Width of the third band of the optical superlattice 5 cos 2x − 5 cos 6x

An atom on the infinite line has H = −d²/dx² + V with V = 5 cos 2x − 5 cos 6x, of period π, in recoil units. Bound the width of band 3, counting the lowest as 1.

Bounds are rounded outwards (lower ones down, upper ones up). Percentages, and bounds on the width for this V, come from the printed numbers.

V is even, so by Floquet theory gap n lies between the levels aₙ and bₙ that grow out of cos nx and sin nx. Band 3 runs from max(a₂, b₂) to min(a₃, b₃), and bounding all four as below shows that these are a₂ and a₃. Subdividing the period proves V ≥ v = −7.7, against −10 from the amplitudes alone.

a₂ is the second level among 1, cos 2x, cos 4x, …, where
V × 1 = 5 cos 2x − 5 cos 6x
V cos 2x = 2.5 − 2.5 cos 8x
V cos 4x = 2.5 cos 6x − 2.5 cos 10x
V cos 6x = −2.5 + 2.5 cos 4x + 2.5 cos 8x − 2.5 cos 12x
Twice the mean of f(H − E)g, for f and g up to cos 6x, is the matrix

  [−2E, 5, 0, −5]
  [5, 4 − E, 0, 0]
  [0, 0, 16 − E, 2.5]
  [−5, 0, 2.5, 36 − E]

At E = 5.96 its pivots in Gaussian elimination (exact in sign) are −11.9, 0.137, 10.0 and −0.519. As two are negative, min–max gives a₂ < 5.96. On the omitted waves H − E ≥ q² + v − E, where q ≥ 8 is the wave number. So the Schur complement is at least the matrix minus Σ uuᵀ/(q² + v − E), with u each wave's column of couplings. For the lower bound take E = 5.87:

omitted | u | denominator
cos 8x | (0, −2.5, 0, 2.5) | 64 − 7.7 − 5.87 = 50.43
cos 10x | (0, 0, −2.5, 0) | 100 − 7.7 − 5.87 = 86.43
cos 12x | (0, 0, 0, −2.5) | 144 − 7.7 − 5.87 = 130.43

The entries that change are
(2, 2): −1.87 − 6.25/50.43 ≈ −1.99393
(2, 4): 0 + 6.25/50.43 ≈ 0.12393
(3, 3): 10.13 − 6.25/86.43 ≈ 10.05769
(4, 4): 30.13 − 6.25/50.43 − 6.25/130.43 ≈ 29.95815

The pivots become −11.7, 0.136, 10.1 and 1.79. As only one is negative, a₂ ≥ 5.87.

a₃ is the second level among cos x, cos 3x, cos 5x, …, where
V cos x = 2.5 cos x + 2.5 cos 3x − 2.5 cos 5x − 2.5 cos 7x
V cos 3x = 2.5 cos x − 2.5 cos 3x + 2.5 cos 5x − 2.5 cos 9x
V cos 5x = −2.5 cos x + 2.5 cos 3x + 2.5 cos 7x − 2.5 cos 11x
V cos 7x = −2.5 cos x + 2.5 cos 5x + 2.5 cos 9x − 2.5 cos 13x
Up to cos 7x the matrix is

  [3.5 − E, 2.5, −2.5, −2.5]
  [2.5, 6.5 − E, 2.5, 0]
  [−2.5, 2.5, 25 − E, 2.5]
  [−2.5, 0, 2.5, 49 − E]

At E = 7.83 its pivots are −4.33, 0.113, 8.77 and −10.2. As two are negative, a₃ < 7.83. For the lower bound take E = 7.75:

omitted | u | denominator
cos 9x | (0, −2.5, 0, 2.5) | 81 − 7.7 − 7.75 = 65.55
cos 11x | (0, 0, −2.5, 0) | 121 − 7.7 − 7.75 = 105.55
cos 13x | (0, 0, 0, −2.5) | 169 − 7.7 − 7.75 = 153.55

The entries that change are
(2, 2): −1.25 − 6.25/65.55 ≈ −1.34535
(2, 4): 0 + 6.25/65.55 ≈ 0.09535
(3, 3): 17.25 − 6.25/105.55 ≈ 17.19079
(4, 4): 41.25 − 6.25/65.55 − 6.25/153.55 ≈ 41.11395

The pivots become −4.25, 0.125, 10.2 and 4.61. As only one is negative, a₃ ≥ 7.75.

So 1.79 ≤ a₃ − a₂ ≤ 1.96. With other numbers of waves in each sector:

waves | a₂ | a₃ | uncertainty/width | time
2 | [5.83, 6.07] | [7.71, 7.92] | 24% | 2 ms
3 | [5.82, 6.07] | [7.73, 7.87] | 21% | 2 ms
4 | [5.875, 5.959] | [7.755, 7.821] | 8.0% | 2 ms
5 | [5.88650, 5.88687] | [7.76204, 7.76252] | 0.045% | 2 ms
6 | [5.88650, 5.88671] | [7.762064, 7.762138] | 0.015% | 2 ms
7 | [5.886519, 5.886560] | [7.762067, 7.762091] | 0.0035% | 2 ms
8 | [5.88652113, 5.88652125] | [7.76206867, 7.76206879] | 1.3×10⁻⁵% | 2 ms

The width therefore lies in [1.87554742, 1.87554766], about 38% of the free value 9 − 4. Against a₃ ≈ 7.76207, the upper bound from four waves, 7.82035, is 0.05828 too high and the lower one, 7.75551, is 0.00656 too low. Using the smallest denominator throughout would leave it 0.00672 too low. Aronszajn's projection of V − v on the same waves leaves it 0.00393 too low.

A band's Wannier function is centred on x = 0 if its two edges have the same parity, and on π/2 otherwise (Kohn, Zak). Certified with up to 24 waves, and rounded outwards:

band | bottom | top | centre
1 | a₀ ≥ −2.342 | b₁ ≤ −2.256 | π/2
2 | a₁ ≥ 1.495 | b₂ ≤ 2.075 | π/2
3 | a₂ ≥ 5.886 | a₃ ≤ 7.763 | 0
4 | b₃ ≥ 11.251 | a₄ ≤ 15.630 | π/2
5 | b₄ ≥ 17.419 | a₅ ≤ 25.170 | π/2

Changing one amplitude:

amplitude of cos 6x | width of band 3
5 | [2.53, 2.54]
0 | [3.57, 3.58]
−2.5 | [2.81, 2.82]
−5 | [1.87, 1.88]
−10 | [0.740, 0.741]
−15 | [0.271, 0.272]